Which solvable potential comes closest to a potential that changes its power?

In the continuum in three dimensions, H = −∇² + V(r) (ħ = 1, mass ½), with V(r) = 0.5√(1 + r). With n radial nodes, bound the levels (n = 1, ℓ = 2), (n = 2, ℓ = 1), (n = 3, ℓ = 0) and (n = 0, ℓ = 6) by pointwise comparison with solvable potentials. Errors, in brackets, are relative to the kinetic energy.

Bounds are rounded outwards (lower ones down, upper ones up). Errors and the gap come from the printed numbers.

Let U be V plus the centrifugal term. If U − W ≥ c everywhere, min–max puts each level above c plus W's level, and U − W ≤ c puts it below. Each c is proved in interval arithmetic, for rounded parameters. Only some of the forms tried are listed. On each side the last is the best, leaving aside any that barely improves on a simpler one. Errors are measured from the middle of the node count's interval.

For n = 1, ℓ = 2, U = 0.5√(1 + r) + 6/r², and a validated node count gives 1.88040 < E < 1.88041, with a kinetic energy near 0.342.
- The Coulomb form, W = s(s − 1)/r² − b/r, has the level −b²/(2n + 2s)². With s = 3 and b = 4.51: W = 6/r² − 4.51/r and U − W ≥ 2.0581, tightest at r ≈ 7.2. Adding −(4.51/8)² ≈ −0.3178 gives E ≥ 1.740 (41%).
- The Pöschl–Teller form, W = α²s(s − 1)/sinh²(αr) − α²b(b + 1) sech²(αr), has the level −α²(b − s − 2n)² if b > s + 2n. With α = 0.088, s = 2.7 and b = 12: W = 0.03554496/sinh²(0.088r) − 1.208064 sech²(0.088r) and U − W ≥ 2.28607, tightest at r ≈ 11. Adding −(0.088·7.3)² ≈ −0.41268 gives E ≥ 1.8733 (2.1%).
- From below, the search found no gain from moving s away from 3 in the Coulomb form.
- The oscillator form, W = s(s − 1)/r² + b²r², has the level b(4n + 2s + 1). With s = 3 and b = 0.0648: W = 6/r² + 0.00419904r² and U − W ≤ 1.2416, tightest at r ≈ 9.3. Adding 0.0648·11 ≈ 0.7128 gives E ≤ 1.955 (22%).
- The trigonometric Rosen–Morse form, W = s(s − 1)α²/sin²(αr) − bα cot(αr), has the level −b²/(2n + 2s)² + α²(n + s)² inside a wall at π/α. With α = 0.13, s = 3.9 and b = 4.15: W = 0.191139/sin²(0.13r) − 0.5395 cot(0.13r) and U − W ≤ 1.6635, tightest at r ≈ 3.5 and 11. Adding 0.637² − (4.15/9.8)² ≈ 0.22644 gives E ≤ 1.8900 (2.8%).
- From above, the search found no gain from moving s away from 3 in the oscillator form.
The gap is 4.9%. This is how far the two best curves lie from U:
r | 2.7 | 4.2 | 9.6 | 12 | 14
probability inside r | 2% | 14% | 50% | 85% | 97%
Pöschl–Teller, below | 0.0232 | 0.0025 | 0.0031 | 0.0014 | 0.0158
trigonometric Rosen–Morse, above | 0.0220 | 0.0041 | 0.0026 | 0.0044 | 0.0372

For n = 2, ℓ = 1, U = 0.5√(1 + r) + 2/r², and a validated node count gives 1.9736 < E < 1.9737, with a kinetic energy near 0.362.
- Coulomb, with s = 2 and b = 4.48: W = 2/r² − 4.48/r and U − W ≥ 2.0539, tightest at r ≈ 7.1. Adding −(4.48/8)² ≈ −0.3136 gives E ≥ 1.740 (65%).
- Pöschl–Teller, with α = 0.092, s = 1.77 and b = 11.9: W = 0.0115355856/sinh²(0.092r) − 1.29930864 sech²(0.092r) and U − W ≥ 2.2739, tightest at r ≈ 2.5 and 12. Adding −(0.092·6.13)² ≈ −0.3181 gives E ≥ 1.955 (5.2%).
- Oscillator, with s = 2 and b = 0.0595: W = 2/r² + 0.00354025r² and U − W ≤ 1.3053, tightest at r ≈ 10. Adding 0.0595·13 ≈ 0.7735 gives E ≤ 2.079 (29%).
- Trigonometric Rosen–Morse, with α = 0.13, s = 3.04 and b = 3.85: W = 0.10480704/sin²(0.13r) − 0.5005 cot(0.13r) and U − W ≤ 1.7177, tightest at r ≈ 2.8 and 12. Adding 0.6552² − (3.85/10.08)² ≈ 0.2834 gives E ≤ 2.002 (7.8%).

For n = 3, ℓ = 0, U = 0.5√(1 + r), and a validated node count gives 2.0674 < E < 2.0675, with a kinetic energy near 0.381.
- Pöschl–Teller, with α = 0.098, s = 0.88 and b = 11.9: W = −0.0010141824/sinh²(0.098r) − 1.47431004 sech²(0.098r) and U − W ≥ 2.268, tightest at r ≈ 1.2 and 13. Adding −(0.098·5.02)² ≈ −0.24202 gives E ≥ 2.025 (11%).
- Oscillator, with s = 1 and b = 0.055: W = 0.003025r² and U − W ≤ 1.3678, tightest at r ≈ 12. Adding 0.055·15 ≈ 0.8250 gives E ≤ 2.193 (33%).
- Trigonometric Rosen–Morse, with α = 0.13, s = 2.25 and b = 3.33: W = 0.04753125/sin²(0.13r) − 0.4329 cot(0.13r) and U − W ≤ 1.7759, tightest at r ≈ 2.0 and 14. Adding 0.6825² − (3.33/10.5)² ≈ 0.3652 gives E ≤ 2.142 (20%).

For n = 0, ℓ = 6, U = 0.5√(1 + r) + 42/r², and a validated node count gives 2.170612 < E < 2.170613, with a kinetic energy near 0.406.
- Coulomb, with s = 7 and b = 8.84: W = 42/r² − 8.84/r and U − W ≥ 2.5356, tightest at r ≈ 11. Adding −(8.84/14)² ≈ −0.3987 gives E ≥ 2.136 (8.5%).
- Pöschl–Teller, with α = 0.057, s = 6.39 and b = 20.1: W = 0.1119023829/sinh²(0.057r) − 1.37793339 sech²(0.057r) and U − W ≥ 2.780402, tightest at r ≈ 8.7 and 14. Adding −(0.057·13.71)² ≈ −0.610695 gives E ≥ 2.16970 (0.22%).
- Oscillator, with s = 7 and b = 0.0552: W = 42/r² + 0.00304704r² and U − W ≤ 1.3649, tightest at r ≈ 12. Adding 0.0552·15 ≈ 0.8280 gives E ≤ 2.193 (5.5%).
- Trigonometric Rosen–Morse, with α = 0.076, s = 8.8 and b = 10.3: W = 0.39646464/sin²(0.076r) − 0.7828 cot(0.076r) and U − W ≤ 2.06689, tightest at r ≈ 8.9. Adding 0.6688² − (10.3/17.6)² ≈ 0.10480 gives E ≤ 2.1717 (0.27%).

By these comparisons, the step from (n = 1, ℓ = 2) up to (n = 2, ℓ = 1) is between 0.065 and 0.129, which proves their order.